Stark shift of acrylamide at 30 kV/cm

Treat acrylamide (SMILES C=CC(N)=O), with the dihedral O–C–C–C near 0°, as a rigid rotor with principal axes a, b and c, ignoring nuclear spin and any torsion or inversion (whose tunnelling can average away a component of a real dipole). Its calculated dipole (B3LYP/def2-SVPD) is 0.29 D along the a axis and 3.68 D along the b axis. With no angular momentum about the field, a state is a function of the field's direction n = (x, y, z) in the frame (a, b, c). In GHz, with its rounded rotational constants, a coupling of 0.5034 per D·kV/cm and L = −i n×∇ on the unit sphere,

H = 10.7 L_x² + 4.2 L_y² + 3.02 L_z² − 4.4x − 55.6y.

Bound its lowest eigenvalue E, and how well 30 kV/cm orients the dipole. All claims are about this model, not about experiment.

Bounds, including derived ones and any figure marked "at least", are rounded outwards (lower ones down, upper ones up), and the field term's minimum is rounded down. Gaps and percentages come from the printed bounds.

The field term alone gives E ≥ −55.7739. To use the kinetic energy, take Barta's bound E ≥ min Hψ/ψ with ψ = exp(k·n). The linear part of this local energy is (7.22k_x − 4.4)x + (13.72k_y − 55.6)y, when k_z = 0, and the rest is −10.7(n×k)_x² − 4.2(n×k)_y² − 3.02(n×k)_z². Cancelling the linear part, with k ≈ (0.609, 4.05, 0), proves E ≥ −178, worse than before. The better choice k = (0.1, 1.44, 0) has

Hψ/ψ ≈ −3.678x − 35.843y − 6.262x² + 0.87xy − 0.03y² − 22.23z².

Add 22.23(x² + y² + z² − 1), which is zero, and complete the squares:

15.97(x + 0.02723y − 0.1152)² + 22.19(y − 0.8055)² + 0.00048z² − 36.837.

Done in exact fractions, this gives E ≥ −36.84.

From above, k = (0.2, 2, 0) has |⟨n⟩| = coth 2|k| − 1/(2|k|) = 0.751886, with |k| = 2.00998, and energy (0.751886/2.00998)(3.61·0.2² + 6.86·2² − 4.4·0.2 − 55.6·2). Hence E ≤ −31.60.

For a convergent ladder, keep the spherical harmonics up to J, and within the rest replace the field term by its minimum, about −55.7739. That lowers H and leaves only shell J + 1 coupled; higher shells lie above 3.02(J + 2)(J + 3) − 55.7739. At J = 0 the coupled levels solve E = −4.4²/[3(−48.55 − E)] − 55.6²/[3(−42.05 − E)], the rest of shell 1 lies at −40.87, and the bound is the least of all these.

J | lower | Ritz (upper) | gap/|E| | time
0 | −60 | 0 | 187% | 6 ms
1 | −46 | −26 | 62% | 4 ms
2 | −34.2 | −31.3 | 9.0% | 4 ms
3 | −32.23 | −32.08 | 0.47% | 5 ms
4 | −32.1528 | −32.1476 | 0.016% | 6 ms
5 | −32.15081 | −32.15068 | 0.00040% | 8 ms
6 | −32.150771 | −32.150768 | 9.3×10⁻⁶% | 9 ms

So the exponentials miss E by 15% from below and 1.7% from above, and the ladder passes them at J = 2 and J = 3. Second-order perturbation theory, −(4.4²/7.22 + 55.6²/13.72)/3 = −76.0, is too low by at least 43. Harmonic libration about the field, with quanta 18.35 and 34.48, gives half their sum less 55.7739, or −29.36, too high by at least 2.7. Taken alone, the dipole along a gives [−0.82585, −0.82584] and the dipole along b gives [−31.986, −31.985]; their sum is too low by at least 0.66.

E is concave in the field, and its slope against the relative field is −√(4.4² + 55.6²)⟨cos⟩, for the angle between dipole and field. At 29.7 and 30.3 kV/cm it is at least −31.72704 and −32.5752, against at most −32.15076 midway. So (−31.72704 + 32.15076)/0.01 ≤ √(4.4² + 55.6²)⟨cos⟩ ≤ (−32.15076 + 32.5752)/0.01, and for acrylamide ⟨cos⟩ lies in [0.7597, 0.7611]. The last Ritz state has ⟨n⟩ = (0.075, 0.757, 0), uncertified, for a dipole along (0.079, 0.997, 0). The next eigenvalue of this H, 7.22 above E without a field, lies in [−14.14532, −14.14527] by the last row's matrices, which is 18.0054 to 18.0056 above it.

Gaps and ratios use the printed bounds unless stated. Intermediate decimals and uncertified values are each rounded from full precision. The comparisons with E use the table's best bounds, which are tighter than the worked exponentials'.